Five impenetrable particles of unequal masses

Point particles of masses 3, 1, 3, 1 and 3 keep that order in a hard box of length 1. H = −Σ(1/mᵢ)∂ᵢ², and ψ vanishes at every contact, so this is a billiard in a 5-simplex. Bound its ground energy E, in units of π².

Bounds are rounded outwards (lower ones down, upper ones up). Percentages come from the printed bounds.

Equal masses m are free fermions with E = 55/m, and adding mass lowers E, so 55/3 ≤ E ≤ 55.

Let s₀, …, s₅ be the gaps. Their product φ is positive, and its local energy Hφ/φ, whose minimum is a lower bound (Barta), is 2/(3s₀s₁) + 2/(s₁s₂) + 2/(3s₂s₃) + 2/(s₃s₄) + 2/(3s₄s₅). Apply AM–GM with the weights (5, 8, 3, 8, 5)/29. The resulting monomial is least at s = (5, 13, 11, 11, 13, 5)/58, so π²E ≥ 8×29³/(5¹⁰·8¹⁶·9³·11²²·13²⁶·15¹⁰)^(1/29), or E ≥ 18.35.

Dropping the kinetic energy of every (k + 1)-th particle turns it into a wall that may stand anywhere. A block between walls costs e/length², and by Hölder the blocks together cost at least (Σ∛e)³. Unequal blocks are triangles and tetrahedra, certified by finite elements. Their e and all cube roots are rounded down.

k | frozen particles | blocks' masses and e | cost
1 | 1, 3, 5 | (1) 1; (1) 1 | (1 + 1)³ ≥ 8.000
1 | 2, 4 | (3) 1/3; (3) 1/3; (3) 1/3 | (0.693 + 0.693 + 0.693)³ ≥ 8.985
2 | 1, 4 | (1, 3) 3.111; (3) 1/3 | (1.459 + 0.693)³ ≥ 9.966
2 | 2, 5 | (3) 1/3; (3, 1) 3.111 | (0.693 + 1.459)³ ≥ 9.966
2 | 3 | (3, 1) 3.111; (1, 3) 3.111 | (1.459 + 1.459)³ ≥ 24.84
3 | 1, 5 | (1, 3, 1) 10.83 | (2.212)³ ≥ 10.82
3 | 2 | (3) 1/3; (3, 1, 3) 7.028 | (0.693 + 1.915)³ ≥ 17.73
3 | 3 | (3, 1) 3.111; (1, 3) 3.111 | (1.459 + 1.459)³ ≥ 24.84
3 | 4 | (3, 1, 3) 7.028; (3) 1/3 | (1.915 + 0.693)³ ≥ 17.73

Each particle moves in k of its k + 1 rows, so E ≥ 8.000 + 8.985 ≥ 16.98, E ≥ (9.966 + 9.966 + 24.84)/2 ≥ 22.38 and E ≥ (10.82 + 17.73 + 24.84 + 17.73)/3 ≥ 23.70. From above, try Πsᵃ, with a power a for each gap.

gap | adjacent Σ1/m | a | Σ(1/m)/(2a − 1) | mean s
s₀ | 1/3 | 1 | 1/3 | 3/22 = 0.136
s₁ | 1/3 + 1 = 4/3 | 3/2 | 2/3 | 4/22 = 0.182
s₂ | 1 + 1/3 = 4/3 | 3/2 | 2/3 | 4/22 = 0.182
s₃ | 1/3 + 1 = 4/3 | 3/2 | 2/3 | 4/22 = 0.182
s₄ | 1 + 1/3 = 4/3 | 3/2 | 2/3 | 4/22 = 0.182
s₅ | 1/3 | 1 | 1/3 | 3/22 = 0.136

With Σ(2a + 1) = 22 and the fourth column's sum, Dirichlet's integral gives π²E ≤ 21×20×(10/3)/4. A polynomial factor improves on it:

degree | terms | E ≤ | excess over 24.84 | time
0 | 1 | 35.47 | 43% | 5 ms
1 | 6 | 34.95 | 41% | 6 ms
2 | 21 | 32.29 | 30% | 6 ms
3 | 56 | 31.61 | 27% | 10 ms

So 24.84 ≤ E ≤ 31.61, where the lower bound is the cost of freezing particle 3, since each row is a bound by itself. The last trial state has the mean gaps (0.122, 0.189, 0.189, 0.189, 0.189, 0.122).